Raising a lower bound a few pairs of Majorana operators at a time: one C–C π bond and one C–H σ bond of azete with its C1–H5 bond stretched to 1.85 Å

Azete (C₃H₃N, SMILES C1=CN=C1, with its heavy atoms numbered from the left), with its C1–H5 bond stretched from 1.07 to 1.85 Å. Bond lengths in Å: C1–C2 1.33. We keep 4 electrons in 4 localized RHF/6-31G* orbitals, and freeze the other 24. Filled in the mean field: 1 = σ(C1–H5), 2 = π(C1–C2). Empty: 3 = π*(C1–C2), 4 = σ*(C1–H5).

Let a_p and b_p remove an up and a down electron from orbital p, and E_pq = a_p†a_q + b_p†b_q. Then H = Σ h_pq E_pq + ½ Σ (pq|rs) (E_pq E_rs − δ_qr E_ps) is defined by these rounded integrals, with h_pq = h_qp and (pq|rs) = (qp|rs) = (rs|pq). Any others are set to zero. That can drop small repulsion integrals. With that and the rounding, this H is only a model of the active space. Energies are in millihartree.
h11 = −1611, h22 = −1504, h33 = −1207, h44 = −1319, h14 = −203, h23 = −167
(11|11) = 503, (11|22) = 318, (11|33) = 327, (11|44) = 499, (22|22) = 470, (22|33) = 473, (22|44) = 328, (33|33) = 505, (33|44) = 339, (44|44) = 531
(12|12) = 14, (13|13) = 20, (14|14) = 163, (23|23) = 141, (24|24) = 10, (34|34) = 15
(11|14) = 17, (11|23) = 88, (22|14) = 98, (22|23) = 7, (33|14) = 106, (33|23) = −8, (44|14) = 3, (44|23) = 89
(12|13) = 15, (12|24) = 11, (12|34) = 13, (13|24) = 12, (13|34) = 16, (14|23) = 43, (24|34) = 12

Number the spin orbitals so that c_p = a_p and c_(p+4) = b_p. Take the Majorana operators x_j = c_j† + c_j and w_j = c_j† − c_j, the second without its usual factor of i, to keep everything real. They all anticommute, and x_j† = x_j, w_j† = −w_j, x_j² = 1 and w_j² = −1. The occupation of spin orbital j is (1 − x_j w_j)/2. Then H is the average of this sum and its image under the exchange of up and down, j ↔ j + 4:
−3036.25 + 314 x1w1 + 2.5 x1w4 − 2.5 w1x4 + 232.5 x2w2 + 4 x2w3 − 4 w2x3 − 96.5 x3w3 − 18.5 x4w4 + 152 x1w1x2w2 + 36.5 x1w1x2w3 − 36.5 x1w1w2x3 + 153.5 x1w1x3w3 + 168 x1w1x4w4 + 125.75 x1w1x5w5 + 8.5 x1w4x5w5 − 8.5 w1x4x5w5 + 159 x1w1x6w6 + 44 x1w1x6w7 − 44 x1w1w6x7 + 163.5 x1w1x7w7 + 249.5 x1w1x8w8 + 43.5 x1x2w2w4 + 15.5 x1x2w3w4 − 15 x1w2x3w4 − 0.5 x1w2w3x4 + 3.5 x1w2x5w6 + 7.5 x1w3x5w6 − 7 x1w2w5x6 − 7.5 w1x3x5w6 + 5.5 x1w2x6w8 − 5.5 x1w2w6x8 + 6.5 x1w2x7w8 − 6.5 x1w2w7x8 + 45 x1x3w3w4 + 5 x1w3x5w7 − 7.5 x1w3w5x6 − 10 x1w3w5x7 + 6 x1w3x6w8 − 6 x1w3w6x8 + 8 x1w3x7w8 − 8 x1w3w7x8 + 40.75 x1w4x5w8 − 81.5 x1w4w5x8 + 49 x1w4x6w6 + 21.5 x1w4x6w7 − 21.5 x1w4w6x7 + 53 x1w4x7w7 + 1.5 x1w4x8w8 − 43.5 w1x2w2x4 − 0.5 w1x2x3w4 − 15 w1x2w3x4 + 3.5 w1x2w5x6 + 7.5 w1x3w5x6 − 5.5 w1x2x6w8 + 5.5 w1x2w6x8 − 6.5 w1x2x7w8 + 6.5 w1x2w7x8 + 15.5 w1w2x3x4 − 45 w1x3w3x4 + 5 w1x3w5x7 − 6 w1x3x6w8 + 6 w1x3w6x8 − 8 w1x3x7w8 + 8 w1x3w7x8 + 40.75 w1x4w5x8 − 49 w1x4x6w6 − 21.5 w1x4x6w7 + 21.5 w1x4w6x7 − 53 w1x4x7w7 − 1.5 w1x4x8w8 + 166 x2w2x3w3 + 159 x2w2x4w4 + 117.5 x2w2x6w6 + 3.5 x2w3x6w6 − 3.5 w2x3x6w6 + 236.5 x2w2x7w7 + 164 x2w2x8w8 + 38.5 x2w3x4w4 + 35.25 x2w3x6w7 − 70.5 x2w3w6x7 − 4 x2w3x7w7 + 44.5 x2w3x8w8 + 2.5 x2w4x6w8 − 5 x2w4w6x8 + 6 x2w4x7w8 − 6 x2w4w7x8 − 38.5 w2x3x4w4 + 35.25 w2x3w6x7 + 4 w2x3x7w7 − 44.5 w2x3x8w8 + 2.5 w2x4w6x8 − 6 w2x4x7w8 + 6 w2x4w7x8 + 162 x3w3x4w4 + 126.25 x3w3x7w7 + 169.5 x3w3x8w8 + 3.75 x3w4x7w8 − 7.5 x3w4w7x8 + 3.75 w3x4w7x8 + 132.75 x4w4x8w8

E₀ is the lowest energy of this finite-basis H for N↑ = 2 up and N↓ = 2 down electrons. ⟨H⟩ is linear in the moments, the expectation values of products of Majorana operators. As H is real, we can take the state to be real. Then products that are minus their own adjoint have moment zero, and so do those that change N↑ by an odd number. We also average the state over the exchange, so that images have the same moment. Minimizing ⟨H⟩ over all values of the moments that meet a chosen set of necessary conditions is a semidefinite program, and gives a lower bound (the moment or sum-of-squares hierarchy, or bootstrap).

The conditions that we impose are:
- Box bounds: every moment is within ±1.
- The square O†O has ⟨O†O⟩ ≥ 0 for every real combination O of the operators in a chosen basis, so that their moment matrix ⟨A†B⟩ is positive semidefinite. The basis can hold 1 and any product of two Majorana operators. The matrix has two blocks: mixed, for those that change N↑ by one, and same-spin, for the others. A moment enters the program when it first appears in H or in a condition, so a larger basis can bring new unknowns. So we test a candidate on the known part of its matrix, leaving out the operators whose products with it are new moments.
- Sum rules: ⟨(2N↑ − 4)P⟩ = ⟨(2N↓ − 4)P⟩ = 0 for every operator P that the basis can hold, where 2N↑ = 4 − x1w1 − x2w2 − x3w3 − x4w4 and 2N↓ = 4 − x5w5 − x6w6 − x7w7 − x8w8.

This H is small enough to diagonalize, so we do that first. To make a trial state, we take the main kets of the exact lowest state, and optimize and round their amplitudes. This trial state, which we don't normalize, gives an upper bound. Its kets give the occupations of the spin orbitals, whose creators stand in that order.
ψ = 200|11001100⟩ − 46|01010101⟩ − 41|10101010⟩ + 10|00110011⟩ + 9|01011010⟩ + 9|10100101⟩ + 8|10010110⟩ + 8|01101001⟩ − 2|01100110⟩
Its energy is U ≈ −4084.263, and its correlation energy, counted from its first ket, is 71. By the gap we mean U minus the lower bound, and by a gain or loss a rise or fall of the lower bound. We also use E₀ to judge our progress and decide when to stop.

We start with these operators in the basis:
Block same-spin: all but x5x6, x5w6, x5x7, x5w7, x5x8, x5w8, w5x6, w5w6, w5x7, w5w7, w5x8, w5w8, x6x7, x6w7, x6x8, x6w8, w6x7, w6w7, w6x8, w6w8, x7x8, x7w8, w7x8 and w7w8
The bound is then −4623.

At each step we look for single operators or small groups that would rule out the current minimizer, and shortlist them, mainly by cheap estimates that use ψ. We try each candidate by solving again, and keep the one that raises the bound most per operator. Those that we show or work through are picked afterwards: the winner, and a sample that favours large gains and violations. Choices are made before rounding, and ties or very near ties are broken arbitrarily. Gains, losses and computed bounds follow from the rounded gaps, so a very small gain or loss shows as zero. Moments, matrix entries, weights and other diagnostics are each rounded from unrounded values, so they can disagree in the last digits, or show as zero when small. Numbers are computed in floating point unless they are called proved. Proved bounds are rounded outwards, and the windows between them come from the printed numbers, as do percentages. By the minimizer we mean the optimal moments, taken near their analytic centre if they aren't unique.

The dual solution is a certificate: it writes ⟨H⟩ as the bound plus nonnegative terms, such as weighted squares. A term's slack is its value in ψ, so the slacks add up to the gap and show where the bound, or ψ, falls short. In a tight certificate, an operator's square can therefore have a large weight only if the operator nearly annihilates ψ. A certificate's split into squares isn't unique, so squares that we quote in different places can come from different splits.

Step 1. The gap is 539. We try 23 candidates, and show 13.
(a) The minimizer has ⟨x1w2w5x6⟩ = 1 (−0.01 in ψ; coefficient −7 in ⟨H⟩, counting every term with this moment), ⟨w1x2w5x6⟩ = −1 (0.01 in ψ; coefficient 3.5 in ⟨H⟩) and ⟨x1w1x2w2⟩ = 1.00. For O = x1w2 − w1x2 − w5x6,
⟨O†O⟩ = 3 − 2⟨x1w1x2w2⟩ − 2⟨x1w2w5x6⟩ + 2⟨w1x2w5x6⟩ = 3.00 − 2.00 − 2.00 − 2.00 = −3.00, against 1.4 in ψ.
Adding w5x6 would bring in 4 new moments, and constrain ⟨x1w3w5x6⟩, ⟨w1x3w5x6⟩, ⟨x1w2w5x6⟩, ⟨w1x2x7w8⟩ and 4 more, whose box-bound terms have slack 8 + 8 + 7 + 6 + 21 = 50. It gains 48.
(b) The minimizer has ⟨x1w4x6w7⟩ = −1 (−0.09 in ψ; coefficient 21.5 in ⟨H⟩), ⟨x1w4x5w8⟩ = −1 (−0.43 in ψ; coefficient 40.75 in ⟨H⟩) and ⟨x1x2w3w4⟩ = −0.10. For O = x5w8 + 0.7 x1w4 + 0.7 x2w3,
⟨O†O⟩ = 1.98 + 1.4⟨x1w4x5w8⟩ + 1.4⟨x1w4x6w7⟩ + 0.98⟨x1x2w3w4⟩ = 1.98 − 1.40 − 1.40 − 0.10 = −0.92, against 1.3 in ψ.
Adding x5w8 would bring in 8 new moments, and constrain ⟨x1w4w5x8⟩, ⟨x1w4x5w8⟩, ⟨x1w4x6w7⟩ and ⟨x1w4w6x7⟩, whose box-bound terms have slack 46 + 23 + 20 + 20 = 109. It gains 141.
Gains from other candidates: x5w6 → 48; x5w6 and w5x6 → 92; x5w7 → 56; x5w8 and x6w7 → 251; x5w8 and w6x7 → 251; w5x7 → 56; w5x8 → 141; x6w7 → 130; w6x7 → 130; w7x8 → 51; x3x7, x3w7 and w4x8 → 7.
We keep x5w8.

In tables, O combines the new operators, and perhaps some already in the basis, so that its square has a negative average at the minimizer.

Step 2. The gap is 398. We try 22 candidates, and show 10.
Terms with most slack, taking at most one from each block: 71(1 − ⟨x2w3w6x7⟩) has 43; 41(1 + ⟨w1x4w5x8⟩) has 23; 35(1 + ⟨x2w3x6w7⟩) has 21.
The off-diagonal moments that lower the minimizer's energy most, relative to ψ, are ⟨x2w3w6x7⟩ = 1 (0.39 in ψ; coefficient −70.5 in ⟨H⟩), ⟨w1x4w5x8⟩ = −1 (−0.43 in ψ; coefficient 40.75 in ⟨H⟩) and ⟨x2w3x6w7⟩ = −1 (−0.39 in ψ; coefficient 35.25 in ⟨H⟩).
The minimizer has ⟨w1x4x6w7⟩ = 1 (0.09 in ψ; coefficient −21.5 in ⟨H⟩), ⟨w1x4w6x7⟩ = −1 (−0.09 in ψ; coefficient 21.5 in ⟨H⟩), ⟨x2w3w6x7⟩ = 1 (0.39 in ψ; coefficient −70.5 in ⟨H⟩), ⟨w1x2w3x4⟩ = 0.07, ⟨w1w2x3x4⟩ = −0.07 and ⟨w1x4w5x8⟩ = −1. For O = w1x4 − x2w3 + w5x8 + w6x7,
⟨O†O⟩ = 4 − 2⟨w1x2w3x4⟩ + 2⟨w1x4w5x8⟩ + 2⟨w1x4w6x7⟩ − 2⟨w1x4x6w7⟩ − 2⟨x2w3w6x7⟩ + 2⟨w1w2x3x4⟩ = 4.00 (diagonal) − 8.28 (cross terms) = −4.28, against 2.1 in ψ.
Adding w5x8 and w6x7 would bring in 16 new moments, and constrain ⟨x2w3w6x7⟩, ⟨w1x4w5x8⟩, ⟨w2x3w6x7⟩, ⟨w1x4x6w7⟩ and ⟨w1x4w6x7⟩, whose box-bound terms have slack 43 + 23 + 21 + 20 + 20 = 127. They gain 153, and separately they gain 61 and 110.
Other candidates:
add | O | ⟨O†O⟩ | in ψ | gain
x5w7 | x5w7 + 0.8 x3w4 − 0.8 w3x4 − 0.5 w1x2 | −2.9 | 1.4 | 56
w5x6 | w5x6 − 0.8 x3w4 + 0.8 w3x4 + 0.5 w1x2 | −2.9 | 1.3 | 48
w5x6, x7w8 | x1w2 − w1x2 − 0.8 w5x6 + 0.8 x7w8 | −5.1 | 1.5 | 92
w5x7 | w5x7 − 0.8 x3w4 + 0.8 w3x4 + 0.5 w1x2 | −2.9 | 1.4 | 56
w5x8 | w2x3 + w5x8 + 0.6 w1x4 − 0.6 w2w3 | −1.8 | 1.0 | 61
w5x8, x6w7 | w1x4 − x2w3 + w5x8 − x6w7 | −4.3 | 2.1 | 153
x6w7 | w2x3 − x6w7 + 0.6 w1x4 − 0.6 w2w3 | −1.8 | 0.78 | 110
w6x7 | w2x3 + w6x7 + 0.6 w1x4 − 0.6 w2w3 | −1.8 | 0.78 | 110
w3x7, w3w7, x4w8 | w3x7 − 0.7 w3w7 + 0.7 x4w8 | −0.81 | 0.72 | 6
We keep x6w7.

Step 3. The gap is 288.0. We try 20 candidates, and show 9.
Terms with most slack: 41(1 + ⟨w1x4w5x8⟩) has 23; 35(1 + ⟨w2x3w6x7⟩) has 21; 22(1 + ⟨w1x4w6x7⟩) has 20.
Off the diagonal, the energy is lowered most by ⟨w1x4w5x8⟩ = −1 (−0.43 in ψ; coefficient 40.75 in ⟨H⟩), ⟨w2x3w6x7⟩ = −1 (−0.39 in ψ; coefficient 35.25 in ⟨H⟩), ⟨w1x4w6x7⟩ = −1 (−0.09 in ψ; coefficient 21.5 in ⟨H⟩) and ⟨x1w3w5x7⟩ = 1 (0.02 in ψ; coefficient −10 in ⟨H⟩).
The minimizer has ⟨x1w2w7x8⟩ = 1 (0.03 in ψ; coefficient −6.5 in ⟨H⟩), ⟨w1x2w7x8⟩ = −1 (−0.03 in ψ; coefficient 6.5 in ⟨H⟩) and ⟨x1w1x2w2⟩ = 0.87. For O = x1w2 − w1x2 − w7x8,
⟨O†O⟩ = 3 − 2⟨x1w1x2w2⟩ − 2⟨x1w2w7x8⟩ + 2⟨w1x2w7x8⟩ = 3.00 − 1.74 − 2.00 − 2.00 = −2.74, against 1.2 in ψ.
Adding w7x8 would bring in the new moments ⟨w1x4w7x8⟩ and ⟨w2x3w7x8⟩, and constrain ⟨x1w3w7x8⟩, ⟨w1x3w7x8⟩, ⟨x3w4w7x8⟩, ⟨x1w2w7x8⟩ and 4 more, whose box-bound terms have slack 8 + 8 + 8 + 6 + 22 = 52. It gains 45.5.
Other candidates:
add | O | ⟨O†O⟩ | in ψ | gain
x5w6 | x5w6 + 0.8 x1w2 − 0.8 w1x2 − 0.5 w3x4 | −2.8 | 1.4 | 43.3
x5w7 | x5w7 + 0.8 x1w2 − 0.8 w1x2 − 0.5 w3x4 | −2.8 | 1.4 | 51.7
x5w7, x7w8, w7x8 | x1w2 − w1x2 + 0.9 x7w8 − 0.9 w7x8 + 0.6 x5w7 | −8.8 | 0.80 | 132.4
w5x6 | w5x6 − 0.8 x1w2 + 0.8 w1x2 + 0.5 w3x4 | −2.8 | 1.4 | 43.3
w5x7 | w5x7 − 0.8 x1w2 + 0.8 w1x2 + 0.5 w3x4 | −2.8 | 1.4 | 51.6
w5x8 | w5x8 + 0.6 w2x3 + 0.5 w1x4 + 0.5 x5w8 | −1.1 | 0.62 | 43.3
x7w8, w7x8 | x1w2 − w1x2 + x7w8 − w7x8 | −7.5 | 0.48 | 94.9
w3w8, x4x7, x4w7 | x4x7 + 0.7 w3w8 − 0.7 x4w7 | −0.74 | 0.72 | 4.9
We keep x5w7.

Step 4. The gap is 236.3. We try 22 candidates, and show 11.
(a) The minimizer has ⟨x1w2x7w8⟩ = −1 (−0.03 in ψ; coefficient 6.5 in ⟨H⟩), ⟨w1x2x7w8⟩ = 1 (0.03 in ψ; coefficient −6.5 in ⟨H⟩) and ⟨x1w1x2w2⟩ = 0.98. For O = x1w2 − w1x2 + x7w8,
⟨O†O⟩ = 3 − 2⟨x1w1x2w2⟩ + 2⟨x1w2x7w8⟩ − 2⟨w1x2x7w8⟩ = 3.00 − 1.96 − 2.00 − 2.00 = −2.96, against 1.2 in ψ.
Adding x7w8 would bring in the new moments ⟨w1x4x7w8⟩ and ⟨w2x3x7w8⟩, and constrain ⟨w1x3x7w8⟩, ⟨x3w4w7x8⟩, ⟨x1w2x7w8⟩, ⟨w1x2x7w8⟩ and 3 more, whose box-bound terms have slack 8 + 8 + 6 + 6 + 16 = 44. It gains 41.1.
(b) The minimizer has ⟨w1x4w6x7⟩ = −1 (−0.09 in ψ; coefficient 21.5 in ⟨H⟩), ⟨w1x4w5x8⟩ = −1 (−0.43 in ψ; coefficient 40.75 in ⟨H⟩), ⟨x1w1x4w4⟩ = −1.00, ⟨x1w4w5x8⟩ = 0.39, ⟨x1w4w6x7⟩ = 0.00 and ⟨w1w2x3x4⟩ = −0.05. For O = w5x8 + 0.6 w2x3 + 0.5 w1x4 + 0.5 x5w8,
⟨O†O⟩ = 1.86 + 1.2⟨w1x4w6x7⟩ + ⟨w1x4w5x8⟩ + ⟨x1w1x4w4⟩ + 0.6⟨w1w2x3x4⟩ + 0.6⟨x1w4w6x7⟩ + 0.5⟨x1w4w5x8⟩ = 1.86 (diagonal) − 3.04 (cross terms) = −1.18, against 0.62 in ψ.
Adding w5x8 would bring in 7 new moments, and constrain ⟨w1x4w5x8⟩ and ⟨w1x4w6x7⟩, whose box-bound terms have slack 23 + 20 = 43. It gains 43.6.
Gains from other candidates: x5w6 → 39.3; x5w6 and w5x6 → 76.7; x5w6 and x7w8 → 74.1; w5x6 and x7w8 → 74.7; w5x7 → 43.1; w6x7 → 41.8; x7w8 and w7x8 → 80.7; w7x8 → 41.1; x3w8, w3w8 and x4x7 → 4.7.
We keep w5x8.

Step 5. The gap is 192.7. We try 20 candidates, and show 9.
Off the diagonal, the energy is lowered most by ⟨w2x3w6x7⟩ = −1 (−0.39 in ψ; coefficient 35.25 in ⟨H⟩), ⟨w1x3x7w8⟩ = 1 (0.00 in ψ; coefficient −8 in ⟨H⟩) and ⟨w1x3w7x8⟩ = −1 (0.00 in ψ; coefficient 8 in ⟨H⟩).
add | O | ⟨O†O⟩ | in ψ | gain
x5w6 | x1w2 − w1x2 + x5w6 | −2.8 | 1.4 | 39.3
x5w6, w7x8 | x1w2 − w1x2 + 0.8 x5w6 − 0.8 w7x8 | −5.0 | 1.5 | 75.0
w5x6 | x1w2 − w1x2 − w5x6 | −2.8 | 1.4 | 39.4
w5x7 | x1w2 − w1x2 − w5x7 | −2.8 | 1.4 | 43.5
w5x7, x7w8, w7x8 | x1w2 − w1x2 + 0.9 x7w8 − 0.9 w7x8 − 0.6 w5x7 | −8.9 | 0.80 | 108.0
x7w8 | x1w2 − w1x2 + x7w8 | −2.8 | 1.2 | 41.2
x7w8, w7x8 | x1w2 − w1x2 + x7w8 − w7x8 | −7.7 | 0.48 | 80.3
w7x8 | x1w2 − w1x2 − w7x8 | −2.8 | 1.2 | 41.4
w3x7, w3w7, x4w8 | w3x7 − 0.7 w3w7 + 0.7 x4w8 | −0.71 | 0.72 | 4.6
We keep w5x7.

Step 6. The gap is 149.2. We try 20 candidates.
Terms with most slack: 35(1 + ⟨w2x3w6x7⟩) has 21; the square of x3w4 − w3x4 + 0.94 x1w2 − 0.94 w1x2 + … with weight 10 has 9; 7.5(1 − ⟨x3w4w7x8⟩) has 8.
As a check, we then solve for each operator not yet in block same-spin, with these gains: x5x6 → 0.0; x5w6 → 32.5; x5x7 → 0.3; x5x8 → 0.5; w5x6 → 33.0; w5w6 → 0.0; w5w7 → 0.3; w5w8 → 0.5; x6x7 → 0.1; x6x8 → 0.0; x6w8 → 29.4; w6x7 → 20.7; w6w7 → 0.0; w6x8 → 29.3; w6w8 → 0.0; x7x8 → 0.0; x7w8 → 33.9; w7x8 → 34.4; w7w8 → 0.0.
The best of these is also the best of our candidates. We keep w7x8.

Step 7. The gap is 114.8. We try 19 candidates, and show 10.
(a) The minimizer has ⟨x1w2x7w8⟩ = −1 (−0.03 in ψ; coefficient 6.5 in ⟨H⟩), ⟨w1x2x7w8⟩ = 1 (0.03 in ψ; coefficient −6.5 in ⟨H⟩) and ⟨x1w1x2w2⟩ = 0.94. For O = x1w2 − w1x2 + x7w8,
⟨O†O⟩ = 3 − 2⟨x1w1x2w2⟩ + 2⟨x1w2x7w8⟩ − 2⟨w1x2x7w8⟩ = 3.00 − 1.88 − 2.00 − 2.00 = −2.88, against 1.2 in ψ.
Adding x7w8 would bring in the new moment ⟨w2x3x7w8⟩, and constrain ⟨x1w2x7w8⟩, ⟨w1x2x7w8⟩, ⟨x2w4x7w8⟩, ⟨w2x4x7w8⟩ and ⟨x3w4x7w8⟩, whose box-bound terms have slack 6 + 6 + 6 + 6 + 4 = 28. It gains 30.1.
(b) The minimizer has ⟨x1w2w6x8⟩ = 1 (0.00 in ψ; coefficient −5.5 in ⟨H⟩) and ⟨w1x2w6x8⟩ = −1 (0.00 in ψ; coefficient 5.5 in ⟨H⟩). For O = x1w2 − w1x2 − w6x8,
⟨O†O⟩ = 3 − 2⟨x1w1x2w2⟩ − 2⟨x1w2w6x8⟩ + 2⟨w1x2w6x8⟩ = 3.00 − 1.88 − 2.00 − 2.00 = −2.88, against 1.4 in ψ.
Adding w6x8 would bring in the new moment ⟨w2x4w6x7⟩, and constrain ⟨w2x4x7w8⟩, ⟨x1w2w6x8⟩, ⟨w1x2w6x8⟩, ⟨x2w4w6x8⟩ and ⟨w2x4w6x8⟩, whose box-bound terms have slack 6 + 6 + 6 + 5 + 2 = 25. It gains 25.3.
Gains from other candidates: x5w6 → 26.2; x5w6 and w5x6 → 48.9; x5w6, w5x6 and x6w8 → 63.5; x5w6, w5x6 and w6x8 → 63.3; x5w6, w5x6 and x7w8 → 66.7; x6w8 → 25.1; w6x7 → 19.9; x1x6, x1w6 and w2w5 → 4.0.
We keep x7w8. To see why x7w8 and w7x8 go together, note that x7w8|11001100⟩ = w7x8|11001100⟩. So this ket of ψ is annihilated by x7w8 − w7x8. Its square averages to 0.37 in ψ, against 1.0 for x7w8 alone. The new certificate has x7w8 in the square of x1w2 − w1x2 + 0.93 w2w4 + 0.68 x7w8 − 0.67 w7x8 + …, with weight 4.8, and its cross terms with x7w8 supply all of the coefficient 6.5 of ⟨x1w2x7w8⟩ in ⟨H⟩.

Step 8. The gap is 84.7. We try 17 candidates, and show 8.
Terms with most slack: 35(1 + ⟨w2x3w6x7⟩) has 21; the square of x1w2 − 0.99 w1x2 + 0.82 w1w3 − 0.8 w2x4 + … with weight 9.3 has 7; 7.0(1 − ⟨x1w2w5x6⟩) has 7.
(a) The minimizer has ⟨x1w2w5x6⟩ = 1 (−0.01 in ψ; coefficient −7 in ⟨H⟩), ⟨x1w2x5w6⟩ = −1 (0.01 in ψ; coefficient 3.5 in ⟨H⟩), ⟨w1x2w5x6⟩ = −1 (0.01 in ψ; coefficient 3.5 in ⟨H⟩) and ⟨x1w1x2w2⟩ = 0.93. For O = x1w2 − w1x2 + x5w6 − w5x6,
⟨O†O⟩ = 4 − 4⟨x1w1x2w2⟩ + 2⟨x1w2x5w6⟩ − 4⟨x1w2w5x6⟩ + 2⟨w1x2w5x6⟩ = 4.00 − 3.72 − 2.00 − 4.00 − 2.00 = −7.72, against 0.82 in ψ.
Adding x5w6 and w5x6 would bring in the new moments ⟨x1w2w6x7⟩ and ⟨w1x2w6x7⟩, and constrain ⟨x1w2w5x6⟩, ⟨x1w2x6w8⟩, ⟨x1w2w6x8⟩, ⟨w1x2x6w8⟩ and 3 more, whose box-bound terms have slack 7 + 6 + 6 + 6 + 13 = 38. They gain 36.6, and separately they gain 20.1 and 20.3.
(b) The minimizer has ⟨w2x3w6x7⟩ = −1 (−0.39 in ψ; coefficient 35.25 in ⟨H⟩) and ⟨x3w3⟩ = 0.92. For O = w2x3 − 0.7 w2w3 + 0.7 w6x7,
⟨O†O⟩ = 1.98 − 1.4⟨x3w3⟩ + 1.4⟨w2x3w6x7⟩ = 1.98 − 1.29 − 1.40 = −0.71, against 0.15 in ψ.
Adding w6x7 would bring in 4 new moments, and constrain ⟨w2x3w6x7⟩, whose box-bound term has slack 21. It gains 20.5.
Gains from other candidates: x5w6 → 20.1; x5w6, w5x6 and w6x8 → 44.9; x5w6 and x6w8 → 34.2; x6w8 → 19.3; w6x8 → 19.0; w1x5, x2x6 and x2w6 → 4.1.
We keep w6x7. The new certificate has w6x7 in the square of x2w3 − w2x3 − 0.87 x2x3 − 0.69 w6x7 + …, with weight 26, and its cross terms with w6x7 supply all of the coefficient 35.25 of ⟨w2x3w6x7⟩ in ⟨H⟩.

Step 9. The gap is 64.2. We try 13 candidates.
Off the diagonal, the energy is lowered most by ⟨x1w2w5x6⟩ = 1 (−0.01 in ψ; coefficient −7 in ⟨H⟩), ⟨x1w2x6w8⟩ = −1 (0.00 in ψ; coefficient 5.5 in ⟨H⟩), ⟨x1w2w6x8⟩ = 1 (0.00 in ψ; coefficient −5.5 in ⟨H⟩) and ⟨w1x2x6w8⟩ = 1 (0.00 in ψ; coefficient −5.5 in ⟨H⟩).
As a check, we then solve for each operator not yet in block same-spin, with these gains: x5x6 → 0.0; x5w6 → 19.9; x5x7 → 0.2; x5x8 → 0.0; w5x6 → 19.9; w5w6 → 0.0; w5w7 → 0.2; w5w8 → 0.0; x6x7 → 0.0; x6x8 → 0.0; x6w8 → 19.4; w6w7 → 0.0; w6x8 → 19.4; w6w8 → 0.0; x7x8 → 0.0; w7w8 → 0.0.
The best of these is also the best of our candidates. We keep x5w6.

Step 10. The gap is 44.3. We try 13 candidates, and show 8.
(a) The minimizer has ⟨w1x2x6w8⟩ = 1 (0.00 in ψ; coefficient −5.5 in ⟨H⟩), ⟨x1w1x2w2⟩ = 0.96 and ⟨x1w2x6w8⟩ = −0.37. For O = w1x2 − 0.8 x1w2 − 0.8 x6w8,
⟨O†O⟩ = 2.28 − 1.6⟨x1w1x2w2⟩ − 1.6⟨w1x2x6w8⟩ + 1.28⟨x1w2x6w8⟩ = 2.28 − 1.54 − 1.60 − 0.47 = −1.33, against 1.0 in ψ.
Adding x6w8 would constrain ⟨w1x2x6w8⟩, ⟨x2w4w6x8⟩ and ⟨x2w4x6w8⟩, whose box-bound terms have slack 5.5 + 5.0 + 2.5 = 13.0. It gains 14.0.
(b) The minimizer has ⟨w1x2w6x8⟩ = −1 (0.00 in ψ; coefficient 5.5 in ⟨H⟩) and ⟨x1w2w6x8⟩ = 0.39 (0.00 in ψ; coefficient −5.5 in ⟨H⟩). For O = w5x6 + 0.8 w2x4 − 0.8 x5w6,
⟨O†O⟩ = 2.28 + 1.6⟨w1x2w6x8⟩ − 1.6⟨x1w1x2w2⟩ − 1.28⟨x1w2w6x8⟩ = 2.28 − 1.60 − 1.54 − 0.50 = −1.36, against 1.0 in ψ.
Adding w5x6 would constrain ⟨w1x2x6w8⟩, ⟨w1x2w6x8⟩ and ⟨w1x2w5x6⟩, whose box-bound terms have slack 5.5 + 5.5 + 3.5 = 14.5. It gains 16.6.
Gains from other candidates: w6x8 → 14.0; w1x6, w1w6 and x2w8 → 2.8; x2x6, x2w6 and w4w5 → 2.8; x2x6, w2x6 and w4w8 → 1.3; x2w6, w2w6 and w4x8 → 2.6; w2x6, w2w6 and x4w5 → 2.8.
We keep w5x6. Note that w5x6|11001100⟩ = x5w6|11001100⟩. So this ket of ψ is annihilated by w5x6 − x5w6. Its square averages to 0.37 in ψ, against 1.0 for w5x6 alone.

Step 11. The gap is 27.66. We try 13 candidates, and show 7.
Terms with most slack: the square of x2w4 − w2x4 − 0.91 x2x4 + 0.91 w2w4 + … with weight 5.1 has 6; 5.0(1 − ⟨x2w4w6x8⟩) has 5.
(a) The minimizer has ⟨x2w4w6x8⟩ = 1 (0.00 in ψ; coefficient −5 in ⟨H⟩) and ⟨x2w2⟩ = −0.88. For O = x2x8 + 0.8 w4w6 + 0.7 w2x8,
⟨O†O⟩ = 2.13 − 1.6⟨x2w4w6x8⟩ + 1.4⟨x2w2⟩ = 2.13 − 1.60 − 1.23 = −0.70, against 0.85 in ψ.
Adding x2x8, w2x8 and w4w6 gains 2.61.
(b) The minimizer has ⟨x2w4x6w8⟩ = −1 (0.00 in ψ; coefficient 2.5 in ⟨H⟩). For O = x2w4 + 0.8 x6w8 + 0.7 w2w4,
⟨O†O⟩ = 2.13 + 1.6⟨x2w4x6w8⟩ + 1.4⟨x2w2⟩ = 2.13 − 1.60 − 1.23 = −0.70, against 0.85 in ψ.
Adding x6w8 gains 8.73.
Gains from other candidates: w6x8 → 8.73; x2x6, x2w6 and w4x8 → 2.61; x2x6, w2x6 and w4w8 → 1.31; x2w6, w2w6 and w4x8 → 2.61; w2x6, w2w6 and x4w8 → 2.61.
We keep x6w8.

If a square averages to −v at the minimizer, forcing it up to zero should raise the bound by about kv²/2, where k is its stiffness. A new operator often gains more than that, since it allows other squares too. One extra solve gives the stiffness of every square: 1/k = gᵀ(∇²Φ)⁻¹g, where g is the gradient of that average with respect to the independent moments, and Φ = −μ Σ log det is the interior-point solver's barrier, summed over the blocks and scalar inequalities, at the central path's point with μ = gap/200. These estimates can be a poor guide, so we leave them out at steps where box bounds account for much of the gap.

Step 12. The gap is 18.93. We try 13 candidates, and show 7.
Terms with most slack: the square of x1x3 + 0.95 w2x4 + 0.88 x2x4 + 0.85 w1x3 + … with weight 8.7 has 5.4; 2.5(1 + ⟨w2x4w6x8⟩) has 2.5.
Off the diagonal, the energy is lowered most by ⟨x2w3w6x7⟩ = 0.46 (0.39 in ψ; coefficient −70.5 in ⟨H⟩), ⟨x1w4w5x8⟩ = 0.49 (0.43 in ψ; coefficient −81.5 in ⟨H⟩), ⟨x1w3w5x7⟩ = 0.35 (0.02 in ψ; coefficient −10 in ⟨H⟩) and ⟨x2w3x6w7⟩ = −0.46 (−0.39 in ψ; coefficient 35.25 in ⟨H⟩).
add | lowest eigenvector of the enlarged matrix | eigenvalue −v | eigenvector's square in ψ | k | kv²/2 | gain
x5x7 | 0.5 w2x4 + 0.5 x5x7 + 0.5 x2w4 − 0.3 x5w7 + … | −0.024 | 0.17 | 91 | 0.03 | 0.07
w5w7 | 0.5 w2x4 − 0.5 w5w7 + 0.5 x2w4 + 0.4 w5x7 + … | −0.026 | 0.17 | 96 | 0.03 | 0.08
w6x8 | 0.6 w2x4 + 0.6 w6x8 + 0.3 x6w8 + 0.2 x2w4 + … | −0.59 | 0.21 | 14 | 2.4 | 1.76
x2w6, w2w6, x4x8 | 0.7 w2w6 + 0.5 x4x8 + 0.5 x2w6 | −0.33 | 0.40 | 120 | 6.5 | 1.33
x2x8, w2x8, x4w6 | 0.7 w2x8 + 0.5 x4w6 + 0.5 x2x8 | −0.33 | 0.40 | 120 | 6.5 | 1.33
w2x8, x4x6, x4w6 | 0.7 x4w6 + 0.5 w2x8 + 0.5 x4x6 | −0.33 | 0.40 | 120 | 6.5 | 1.33
w2x8, x4w6, w4w6 | 0.7 x4w6 + 0.5 w2x8 − 0.5 w4w6 | −0.32 | 0.41 | 120 | 6.1 | 1.26
We keep w6x8.

Step 13. The gap is 17.17.
We find no single operator or small group that rules out the minimizer.
A larger group can help where its members can't. So when progress is slow, we may also add many of a block's operators at once, and repeatedly drop those that the certificate needs least. Of the groups along the way that are small enough for one step (never over 14) and keep over 15% of the gain that the pruning starts with, we take the one that gains most per operator. Blocks that lack fewer than four operators are left out. A dash means that the operators added gain too little to be worth pruning, or that pruning left no such group. In block mixed the pruning starts from only 40 of the missing operators.
block | missing operators | gain from all | group left by pruning | its gain | per operator
same-spin | 12 | 0.00 | – | – | –
mixed | 64 | 11.43 | x1x8, x1w8, w1x5, w1x8, w1w8, x2w7, w2w6, w2x7, w2w7, x3x6, x3w6, x3x7, x3w7 | 7.42 | 0.57
We keep x1x8, x1w8, w1x5, w1x8, w1w8, x2w7, w2w6, w2x7, w2w7, x3x6, x3w6, x3x7 and x3w7.

Step 14. The gap is 9.75. We try 30 candidates, and show 7.
Off the diagonal, the energy is lowered most by ⟨x1w4w5x8⟩ = 0.47 (0.43 in ψ; coefficient −81.5 in ⟨H⟩), ⟨x2w3w6x7⟩ = 0.418 (0.392 in ψ; coefficient −70.5 in ⟨H⟩) and ⟨w1x4w5x8⟩ = −0.47 (−0.43 in ψ; coefficient 40.75 in ⟨H⟩).
add | eigenvector | −v | in ψ | k | kv²/2 | gain
x6x7 | 0.5 x6x7 − 0.5 w2w3 − 0.4 x6w7 + 0.4 w2x3 + … | −0.0074 | 0.0058 | 1500 | 0.04 | 0.18
w7w8 | 0.5 x7w8 + 0.5 w1x2 − 0.4 w7w8 + 0.4 w1w2 + … | −0.0042 | 0.19 | 29 | <0.01 | 0.01
x2x6 | 0.5 x3x6 + 0.5 x3w6 − 0.4 w2w6 + 0.4 x2x6 + … | −0.0058 | 0.028 | 69 | <0.01 | 0.03
w3w6 | 0.7 w3w6 − 0.6 x3w6 + 0.4 x1x8 − 0.2 x1w8 + … | −0.017 | 0.026 | 170 | 0.02 | 0.18
x4x5 | 0.7 w1w8 + 0.3 x4x5 + 0.3 w2w7 − 0.3 w1x8 + … | −0.083 | 0.010 | 280 | 1.0 | 2.26
w4x5 | 0.7 x1w8 − 0.4 w2x7 − 0.3 x1x8 + 0.3 w4x5 + … | −0.092 | 0.0070 | 70 | 0.30 | 2.31
w4w5 | 0.8 x1x8 − 0.4 x1w8 + 0.4 w1x8 + 0.4 w4w5 + … | −0.067 | 0.011 | 350 | 0.79 | 2.24
We keep w4x5.

Step 15. The gap is 7.44. We try 29 candidates, and show 7.
Terms with most slack: the square of x1w3 + 0.87 x2w4 − 0.79 x1x3 + 0.74 w1w3 + … with weight 5.9 has 2.7; the square of x3x7 − 0.92 x3w7 + 0.41 w2w6 − 0.13 w2w7 + … with weight 54 has 1.4.
add | eigenvector | −v | in ψ | k | kv²/2 | gain
x5x8 | 0.5 w1w4 − 0.5 x5x8 − 0.4 w5x8 + 0.4 x1w4 + … | −0.025 | 0.0043 | 150 | 0.05 | 0.17
w6w7 | 0.5 x2x3 − 0.5 w6w7 − 0.4 x2w3 + 0.4 w6x7 + … | −0.0077 | 0.0054 | 840 | 0.02 | 0.08
x1w5 | 0.6 w2w7 + 0.5 x3x6 − 0.4 w2x7 + 0.2 x1w5 + … | −0.0037 | 0.0055 | 140 | <0.01 | 0.00
x2w6 | 0.5 x2w6 − 0.5 w1w8 + 0.5 w2w6 − 0.4 x1x8 + … | −0.020 | 0.0087 | 29 | 0.01 | 0.02
x2x7 | 0.6 x2x7 − 0.5 w1w8 − 0.3 x1w8 − 0.3 x2w7 + … | −0.082 | 0.0085 | 38 | 0.13 | 0.17
x4x5 | 0.5 x4x5 + 0.4 x2w7 + 0.4 w2w7 − 0.4 w4x5 + … | −0.060 | 0.0055 | 120 | 0.22 | 0.21
w4w5 | 0.5 w4w5 + 0.4 w4x5 − 0.4 x3x6 − 0.4 x3w6 + … | −0.070 | 0.0083 | 77 | 0.19 | 0.26
We keep w4w5. Note that w4w5|11001100⟩ = −w4x5|11001100⟩. So this ket of ψ is annihilated by w4w5 + w4x5. Its square averages to 0.21 in ψ, against 1.0 for w4w5 alone. The new certificate has w4w5 in the square of w4w5 + 0.83 w4x5 + 0.6 x1x8 + 0.49 w1x8 + …, with weight 5.2.

Steps 16 to 18, showing only what we keep:
step | gap | add | O | ⟨O†O⟩ | in ψ | gain
16 | 7.18 | w1w5, x2w6, w4x8 | w1w5 + x3x7 + 0.9 w1x5 − 0.9 x3w7 − 0.3 x2w6 + 0.3 w4x8 | −0.13 | 0.085 | 0.62
17 | 6.56 | w5w8 | w1x4 + w5x8 + 0.6 x1x4 − 0.6 w5w8 + 0.1 w2x3 − 0.1 x6w7 | −0.011 | 0.012 | 0.35
18 | 6.21 | x4x8 | x4x8 + 0.9 w2w6 + 0.8 x2w6 − 0.8 w4x8 + 0.4 w1w5 + 0.4 x3w7 | −0.11 | 0.058 | 0.18

At step 15 we also tried adding many operators at once and pruning them, but got no better small group. With 32 operators added, the bound is −4090.29 and the gap is 6.03. We stop here to keep the program small.

Gains from completing one block: same-spin → 0.29; mixed → 0.37.
Putting every allowed operator into the basis would leave a gap of 3.12.

The sum-of-squares certificate for the conditions that we chose, rounded to rational numbers and verified in exact arithmetic, proves E₀ ≥ −4090.29. These are some of its main squares:
weight | operator | slack
48 | w1x5 + 0.91 w1w5 + 0.41 w4x8 + 0.16 w4x5 + … | 1.2
44 | x8w8 + 0.99 x1w1 + 0.97 x4w4 + 0.96 x5w5 + … | 0.2
40 | x2w3 − 0.75 x2x3 + 0.51 w2w3 − 0.42 w2x3 + … | 0.4
23 | w2w7 − 0.55 w2x7 + 0.39 x2w7 + 0.37 x2w6 + … | 0.3
22 | w2x3 − 0.59 w2w3 + 0.51 w1x4 − 0.44 x5w8 + … | 0.3
14 | x5w8 + 0.91 w5w8 − 0.86 w1x4 − 0.84 x1x4 + … | 0.2
Note that w1x5|11001100⟩ = −w1w5|11001100⟩. So this ket of ψ is annihilated by w1x5 + w1w5. Its square averages to 0.21 in ψ, against 1.0 for w1x5 alone.

With the trial state, we have proved −4090.29 ≤ E₀ ≤ −4084.26, a window of 6.03, or 8.5% of ψ's correlation energy. Our earlier diagonalization gave E₀ ≈ −4084.39, so the lower bound is off by 5.90 and the upper by 0.13.